Relaxation rate of a kinetically constrained three-state chain

In equilibrium the sites of an infinite chain independently hold 0, 1 or 2, with probabilities 1/4, 1/2 and 1/4. Site i is redrawn at rate 1 in the surroundings 0·1, 0·2, 1·1, 2·0 and at rate 2 in the surroundings 2·1 (the dot is site i), and is frozen otherwise. Bound the generator's gap Δ.

All bounds are rounded outwards (lower ones down, upper ones up). The percentage width comes from the printed bounds.

Minus the generator is H = Σhᵢ, where hᵢ = g(1 − average over site i), and the rate g depends on the context, which is written with a dot for that site. A site with 1 on its right is always mobile, so that string can spread to free any site, and only constants are invariant.

On 2 free sites (in parentheses) between fixed ones, the slowest blocks of H are
0(00,01,02,11,12,21,22)2 (and 1 more with this spectrum): [[3,−2,−1,0,0,0,0], [−1,5,−1,−2,0,−1,0], [−1,−2,6,0,−2,0,−1], [0,−1,0,2,0,−1,0], [0,0,−1,0,2,0,−1], [0,−1,0,−2,0,3,0], [0,0,−1,0,−2,0,3]]/4, characteristic polynomial x(x − 1)²(16x² − 32x + 13)(4x² − 8x + 1), eigenvalues 0, (2 − √3)/2, (4 − √3)/4, 1 (×2), (4 + √3)/4, …
2(00,01,10,11,20,21,22)0 (and 1 more with this spectrum): [[3,0,−2,0,−1,0,0], [0,6,0,−4,0,−2,0], [−1,0,2,0,−1,0,0], [0,−2,0,4,0,−2,0], [−1,0,−2,0,6,−2,−1], [0,−2,0,−4,−1,8,−1], [0,0,0,0,−1,−2,3]]/4, characteristic polynomial x(x − 1)(x − 2)(32x⁴ − 160x³ + 246x² − 122x + 13), eigenvalues 0, 0.145, 0.669, 1, 1.65, …

Upper bounds. A test function Σₓe^(ikx)uₓ gives Δ ≤ f/S, its Dirichlet form over its variance, per site. Below, [w] is 1 where the string w occurs and 0 elsewhere. For u = [10] at k = π, f sums probability × rate × |change|² over one direction of each move that contributes: 1(1→0)1 1/8 × 1/4 × 1; 1(2→0)1 1/16 × 1/4 × 1; 2(1→0)0 1/32 × 1/4 × 1; 2(2→1)0 1/64 × 1/2 × 1. S is the Fourier sum of the covariances at all distances. The best few distinct bounds from each length of string, with k the best multiple of π/2 or π/3 for each u:
u | mean | covariance at distance 0, 1, … | k | S | f | Δ ≤
[0] | 1/4 | 3/16 | 0 | 3/16 | 9/64 | 3/4
[00] | 1/16 | 15/256, 3/256 | 0 | 21/256 | 3/64 | 4/7
[10] | 1/8 | 7/64, −1/64 | π | 9/64 | 1/16 | 4/9
[000] | 1/64 | 63/4096, 15/4096, 3/4096 | 0 | 99/4096 | 3/256 | 16/33
[100] | 1/32 | 31/1024, −1/1024, −1/1024 | π/2 | 33/1024 | 11/512 | 2/3
Optimizing u on 1, 2, 3, 4, 5 sites (2, 6, 18, 54, 162 parameters, 0.1 s) gives Δ ≤ 3/4, 0.285, 0.184, 0.168, 0.164 at k = 0, π, π, π, π.

Lower bounds. Let εₘ be the least nonzero level of m consecutive terms with the worst fixed boundary. Terms more than 1 apart commute, so their products are ≥ 0, and ‖h‖ ≤ 2. Squaring the block and adding its translates, as Knabe did, then gives Δ ≥ (mεₘ − 2)/(m − 1), which no length below makes positive. More flexibly, a semidefinite program makes Σᵢⱼhᵢhⱼ/(m − |i − j|) − γΣhᵢ/m + Y⊗1 − 1⊗Y ≥ 0 on the block, where Y acts on the excited states of m − 1 terms, within each class of strings that they connect. Over all translates Y cancels and only distant products are missing, so H² ≥ γH and Δ ≥ γ.
m | largest matrix | εₘ ≥ | that boundary | unknowns in Y | γ | seconds
2 | 9 | 0.1339 | 0…2 | 15 | fails (≈ −0.62) | 0.02
3 | 27 | 0.0211 | 0…2 | 212 | fails (≈ −0.11) | 0.09
4 | 81 | 0.0186 | 0…2 | 2767 | 0.00726 | 7
5 | 243 | 0.0151 | 0…2 | – | not run | 0.2

What mattered at m = 4. Each version of that inequality is limited by a worst block state (uncertified), whose products at distance 0, 1, … add up to about the best γ, in units of its energy. With Y = 0 it has 8, 43, 42, 7% of its energy on successive terms, whereas Y forces equal shares.
version | % of its energy in the leading contexts | products by distance | γ
Y = 0 | 2·0: 82, 2·1: 16, 1·1: 1, 0·1: 1, the rest: <1 | 1.157, −1.499, 0.004, 0.0003 | none
no products beyond distance 1 | 1·1: 30, 0·2: 29, 2·0: 25, 0·1: 9, the rest: 7 | 1.065, −1.154 | none
full | 0·2: 44, 2·0: 44, 1·1: 5, 0·1: 4, the rest: 3 | 1.0262, −1.0706, 0.0464, 0.0053 | 0.00726

So 0.00726 ≤ Δ ≤ 0.164, a width of 96% of the upper bound.